Frustrating spins 3/2 and 5/2 on a pair of edge-sharing tetrahedra

Sites 1, 2, 3, 5 have spin s = 5/2; sites 4, 6 have spin s = 3/2. H = Σ J Sᵢ·Sⱼ over 11 bonds:
J = 2 on 3–4, 5–6
J = 1 on 1–3, 1–5, 2–3, 2–5
J = x on 1–2, 1–4, 1–6, 2–4, 2–6
As x rises from 0, bound the first point x* at which the ground state's total spin changes.

Bounds are rounded outwards (lower ones down, upper ones up), and the intercepts and slopes of the states' lines are rounded up. Percentages come from the printed bounds.

Write H = A + xB. For x ≤ 0, Lieb–Mattis applies to the sublattices {1,2,4,6} and {3,5}, of spins 2×5/2 + 2×3/2 = 8 and 2×5/2 = 5, so S = 3. Let E be the lowest energy with S = 3, and F that of the other 13 sectors. Certified diagonalization (0.1 s) gives, at x = 0:
S | multiplets | energy ≥ | slope ⟨B⟩ ≤
0 | 66 | −33.334 | 3.580
1 | 186 | −37.990 | 9.577
2 | 276 | −42.423 | 15.130
3 | 324 | −46.399 | 20.623
4 | 328 | −42.255 | 20.687
5 | 296 | −37.092 | 20.757
6 | 240 | −30.918 | 20.830
The 7 sectors left out have energy ≥ −23.739.

Split B into solvable pieces, with S(…) summing spins:
  0.5 S(1,2)·S(4,6) ≥ −0.5×3×(5 + 1) = −9
  0.25 S(1,2,4)² ≥ 0.25×(1/2)×(3/2) = 0.1875; likewise S(1,2,6)²
Pairs in several pieces get their full J: 2×0.5 = 1 on 1–2, 1–4 (and pairs equivalent by symmetry). Subtract the squares' s(s+1) terms, 1×8.75 + 0.5×3.75 = 10.625. So B ≥ −9 + 2×0.1875 − 10.625 = −19.25. By Weyl, F ≥ −42.423 − 19.25x while E's state at x = 0 gives E ≤ −46.398 + 20.623x, so x* ≥ 3.975/39.873 ≥ 0.0996.

E and F are concave, so they lie above their chords and below their states' lines ⟨A⟩ + x⟨B⟩. The spin holds while one of E's lines is under F's chords, and has changed once one of F's lines is under E's chords. A coarse scan first finds the spin changed at x = 1, so start there.
x = 1: E ≥ −26.751 with line −17.499 − 9.25x, and F ≥ −32.751 (S = 0) with line −31.499 − 1.249x.
  −46.398 + 20.623x minus F's chord is −3.975 at 0 and 6.976 at 1, so x* ≥ 1×3.975/10.951 ≥ 0.36.
  −31.499 − 1.249x minus E's chord is 14.9 at 0 and −5.997 at 1, so x* ≤ 1×14.9/20.897 ≤ 0.72.
x = 0.5: E ≥ −36.198 with line −46.239 + 20.086x, and F ≥ −35.356 (S = 2) with line −41.425 + 12.14x.
  [0, 0.5] is safe: at worst, at 0.5, −36.196 < −35.356.
  −46.239 + 20.086x minus F's chord is −0.84 at 0.5 and 6.598 at 1, so x* ≥ 0.5 + 0.5×0.84/7.438 ≥ 0.556.
  −41.425 + 12.14x minus E's chord is 0.843 at 0.5 and −2.534 at 1, so x* ≤ 0.5 + 0.5×0.843/3.377 ≤ 0.625.
x = 0.65: E ≥ −33.209 with line −46.028 + 19.723x, and F ≥ −33.556 (S = 2) with line −41.245 + 11.83x.
  −46.028 + 19.723x minus F's chord is −0.8105 at 0.5 and 0.34795 at 0.65, so x* ≥ 0.5 + 0.15×0.8105/1.15845 ≥ 0.6049.
  −41.245 + 11.83x minus E's chord is 0.868 at 0.5 and −0.3465 at 0.65, so x* ≤ 0.5 + 0.15×0.868/1.2145 ≤ 0.6073.
x = 0.606: E ≥ −34.0797 with line −46.1089 + 19.8504x, and F ≥ −34.079 (S = 2) with line −41.3127 + 11.9371x.
  [0.5, 0.606] is safe: at worst, at 0.606, −34.0795 < −34.0790.
  −46.1089 + 19.8504x minus F's chord is −0.0005576 at 0.606 and 0.34986 at 0.65, so x* ≥ 0.606 + 0.044×0.0005576/0.3504176 ≥ 0.6060.
  −41.3127 + 11.9371x minus E's chord is 0.0008826 at 0.606 and −0.344585 at 0.65, so x* ≤ 0.606 + 0.044×0.0008826/0.3454676 ≤ 0.6062.

So 0.6060 ≤ x* ≤ 0.6062. The width is 0.033% of the lower end, and Weyl's bound reached 16% of that end. To first order in x, S = 2 would cross at (−42.423 + 46.399)/(20.623 − 15.13) ≈ 0.724. Classical spins start to cant near 0.625. Further diagonalization finds a ground state with S = 2 at x = 0.608; S = 0 at x = 1; S = 1 at x = 1.5; S = 0, 1 or 2 (tied to rounding) at x = 2; S = 3 at x = 3; S = 0 at x = 5 and 10.